Bounds on the lowest ²A₁ and ⁴E levels of HeH₄³⁺ (trigonal bipyramid, R = 2 bohr)

Three electrons move in the continuum around fixed nuclei: He and H(1) are the poles of a trigonal bipyramid with every edge R, and H(2), H(3) and H(4) go round its equator, where R = 2. In atomic units Ĥ = h₁ + h₂ + h₃ + 1/r₁₂ + 1/r₁₃ + 1/r₂₃, with h = −∇²/2 − 2/r_He − 1/r_H(1) − 1/r_H(2) − 1/r_H(3) − 1/r_H(4). Energies omit the nuclear repulsion, 6·1/2 + 3·2/2 + 2/3.266 ≈ 6.612. The point group is C3v, with He at (0, 0, 1.36), H(1) at (0, 0, −1.91) and H(2) at (1.15, 0, −0.27) and the others placed by symmetry. In each of the sectors ²A₁ (totally symmetric) and ⁴E (transforming like x), the levels are E₀ ≤ E₁ ≤ …, with each multiplet counted once. Enclose E₀.

Bounds are rounded outwards (lower ones and ρ down, upper ones up). Percentage gaps come from the printed numbers.

The simplest bound unites the centres. With the hydrogen-like g_A = −∇²/2 − 6/r_A, h = (1/3)g_He + (1/6)g_H(1) + (1/6)g_H(2) + (1/6)g_H(3) + (1/6)g_H(4), so dropping the repulsion and filling each g's shells gives at least −40.5 for doublets (1s² 2s) and −27 for quartets (1s 2s 2p). The states of h below −0.93 are counted by the eigenvalues above 1 of its Birman–Schwinger kernel. Expanding that in 1925 Sturmians, with a bound on the rest, shows that eigenvalue number 27 is at most 0.977, so there are only 26: 9×a₁ + 8×e + a₂. Gaussian orbitals |i⟩ approximate those, and 3×a₁ + 2×e more allow for correlation. Bounds on their residuals prove h ≥ Σ eᵢ|i⟩⟨i| − 0.93(1 − P), where P projects on all 33. These are the main ones used below, with their radius about the centre of charge, their mean inverse distance from each kind of centre (which shows where they sit) and their e:

orbital | √⟨r²⟩ | ⟨1/r_He⟩ | ⟨1/r_H(1)⟩ | ⟨1/r_H(2)⟩ | e
1a₁ | 1.42 | 1.76 | 0.35 | 0.58 | −3.910
2a₁ | 1.50 | 0.82 | 0.65 | 0.74 | −3.131
1e | 1.68 | 0.54 | 0.45 | 0.75 | −2.548
3a₁ | 2.06 | 0.52 | 1.09 | 0.55 | −2.247
4a₁ | 2.6 | 0.54 | 0.33 | 0.44 | −1.798
2e | 2.3 | 0.59 | 0.39 | 0.49 | −1.754
3e | 2.4 | 0.40 | 0.40 | 0.50 | −1.610

Without repulsion a configuration has its bare energy, the sum of its e. Bazley's projection restores part of the repulsion: by Cauchy–Schwarz, 1/r₁₂ is at least the operator that is (Q r₁₂ Q)⁻¹ on a set Q of orbital pairs and 0 elsewhere. One use of it is to split Ĥ into pairs, as half the sum of hᵢ + hⱼ + 2/rᵢⱼ. Each term is then above −6.113 (³A₁) as a triplet and −6.321 (¹A₁) as a singlet. That gives (3/4)(−6.113 − 6.321) ≥ −9.326 for doublets, which have on average 3/2 pairs of each kind, and (3/2)(−6.113) ≥ −9.170 for quartets, whose three pairs are all triplets. With the three projected repulsions kept together, a state with an electron outside P is only known to lie above the other two electrons' bound plus that electron's −0.93. That is a ceiling on the bounds, at −6.962 − 0.93 = −7.892 for doublets and −6.561 − 0.93 = −7.491 for quartets. With all pairs in Q, the sectors with the lowest bounds are:

sector | lowest configuration | bare | configurations | E₀ ≥
²A₁ | (1a₁)² 2a₁ | −3.910 − 3.910 − 3.131 = −10.951 | 2214 | −9.024
²E | (1a₁)² 1e | −3.910 − 3.910 − 2.548 = −10.368 | 3990 | −8.526
²A₂ | 1a₁ (1e)² | −3.910 − 2.548 − 2.548 = −9.006 | 1774 | ceiling
⁴E | 1a₁ 2a₁ 1e | −3.910 − 3.131 − 2.548 = −9.589 | 1815 | −8.168
⁴A₁ | 1a₁ 2a₁ 3a₁ | −3.910 − 3.131 − 2.247 = −9.288 | 935 | −7.966
⁴A₂ | 1a₁ (1e)² | −3.910 − 2.548 − 2.548 = −9.006 | 891 | −7.591

The next bare energies in ²A₁ are 1a₁ (2a₁)² at −10.172, (1a₁)² 3a₁ at −10.067 and (1a₁)² 4a₁ at −9.618. The next bare energies in ⁴E are 1a₁ 2a₁ 2e at −8.795, 1a₁ 1e 3a₁ at −8.705 and 1a₁ 2a₁ 3e at −8.651. With Q limited to pairs of the lowest orbitals (56 s in all), the ceiling and the first two levels' bounds are:

orbitals | ²A₁ ceiling | E₀ ≥ | E₁ ≥ | ⁴E ceiling | E₀ ≥ | E₁ ≥
2 | −7.954 | −9.272 | −9.144 | −7.524 | −9.143 | −8.707
4 | −7.948 | −9.266 | −9.133 | −7.524 | −8.349 | −8.250
5 | −7.945 | −9.119 | −8.814 | −7.512 | −8.337 | −8.236
8 | −7.929 | −9.097 | −8.595 | −7.506 | −8.213 | −8.187
13 | −7.924 | −9.085 | −8.580 | −7.503 | −8.195 | −7.732
19 | −7.921 | −9.074 | −8.565 | −7.500 | −8.190 | −7.574
26 | −7.917 | −9.069 | −8.561 | −7.499 | −8.184 | ceiling
28 | −7.908 | −9.045 | −8.537 | −7.493 | −8.177 | ceiling
33 | −7.892 | −9.024 | −8.526 | −7.491 | −8.168 | ceiling

For a normalized ψ of K symmetrized correlated Gaussians, λ = ⟨Ĥ⟩ is an upper bound and r = (Ĥ − λ)ψ is the residual. If λ < ρ ≤ E₁, then (Ĥ − E₀)(Ĥ − ρ) ≥ 0, which gives Temple's E₀ ≥ λ − ‖r‖²/(ρ − λ). Even with half its kinetic energy, h is certified to stay above −6.8. So with T the electrons' kinetic energy and any s > 0, Ĥ + c ≥ (T + s)/2 for c = 20.4 + s/2. Dividing the product by Ĥ + c discounts the residual's short wavelengths, and gives the weighted bound E₀ ≥ λ − μ(ρ + c)/(ρ − λ) for a certified μ ≥ 2⟨r|(T + s)⁻¹|r⟩. Both norms are rounded up far enough to cover the rounding of λ.

²A₁ has ρ = −8.526, s = 5 and c = 22.9:

K | λ | ‖r‖² | μ | Temple's bound | weighted bound | seconds
2 | −8.572 | 6.17 | 0.303 | −142.8 | −103.253 | 0.5
4 | −8.765 | 6.74 | 0.243 | −37.0 | −23.380 | 1.2
8 | −8.857 | 4.36 | 0.109 | −22.1 | −13.591 | 2.3
16 | −8.912 | 3.78 | 0.0569 | −18.71 | −11.031 | 5.7
32 | −8.938 | 2.06 | 0.0164 | −13.94 | −9.511 | 21
64 | −8.945 | 1.19 | 0.00510 | −11.79 | −9.120 | 65
128 | −8.9470 | 0.706 | 0.00142 | −10.63 | −8.9955 | 290

In the last row ρ − λ = 0.4210, so the weighted bound subtracts 0.00142·14.374/0.4210 ≤ 0.0485.

⁴E has ρ = −7.491, s = 5 and c = 22.9:

K | λ | ‖r‖² | μ | Temple's bound | weighted bound | seconds
1 | −7.693 | 5.91 | 0.477 | −37.0 | −44.080 | 0.1
2 | −7.937 | 5.81 | 0.225 | −21.0 | −15.711 | 0.3
4 | −8.044 | 4.44 | 0.110 | −16.08 | −11.110 | 0.7
8 | −8.101 | 2.94 | 0.0479 | −12.93 | −9.311 | 1.8
16 | −8.124 | 2.50 | 0.0250 | −12.08 | −8.733 | 5.6
32 | −8.135 | 1.40 | 0.00899 | −10.31 | −8.351 | 22
64 | −8.1396 | 0.926 | 0.00328 | −9.57 | −8.2176 | 82

In the last row ρ − λ = 0.6486, so the weighted bound subtracts 0.00328·15.409/0.6486 ≤ 0.0780.

Here are the lower bounds together. In brackets is each one's gap to the best upper bound, relative to the ionization energy (the ion's ground energy, from a separate trial function, less this level's upper bound: −6.923 + 8.947 = 2.024 for ²A₁) and the mean electron repulsion (1.367 for ⁴E).

method | ²A₁ | ⁴E
united centres | −40.5 (1559%) | −27 (1380%)
bare | −10.951 (99%) | −9.589 (106%)
pairs | −9.326 (19%) | −9.170 (75%)
Bazley, 33 orbitals | −9.024 (3.8%) | −8.168 (2.1%)
Temple | −10.63 (83%) | −9.57 (105%)
weighted | −8.9955 (2.4%) | −8.2176 (5.7%)
E₀ ∈ | [−8.9955, −8.9470] | [−8.168, −8.1396]

⁴E − ²A₁ is in [0.7790, 0.8559], and the first row whose bound on ⁴E proves that order is "Bazley, 33 orbitals". Adding at least 6.612 for the centres puts ²A₁ above −2.384, at least 0.963 above separated ground-state He + H + H⁺ + H⁺ + H⁺ (at most −(2 − 5/16)² − 1/2 ≤ −3.347, by a screened 1s² trial function). Adding at least 6.612 for the centres puts ⁴E above −1.556, at least 1.444 above separated ground-state He⁺ + H + H + H⁺ + H⁺ (−2 − 1/2 − 1/2 = −3). The lowest doublet is ²A₁, as the same methods give ²E ≥ −8.526 and at least −7.892 in every other sector. The lowest quartet is ⁴E, as the same methods give ⁴A₁ ≥ −7.966 and ⁴A₂ ≥ −7.591. The last trial functions have these means, which are not bounds (Σ runs over the electrons or their pairs, and equivalent centres are averaged):

state | kinetic energy | r₁₂ | Σ1/rᵢⱼ | Σ1/r_He | Σ1/r_H(1) | Σ1/r_H(2)
²A₁ | 3.604 | 2.20 | 1.762 | 3.542 | 1.585 | 1.881
⁴E | 3.891 | 2.47 | 1.367 | 2.974 | 1.519 | 1.977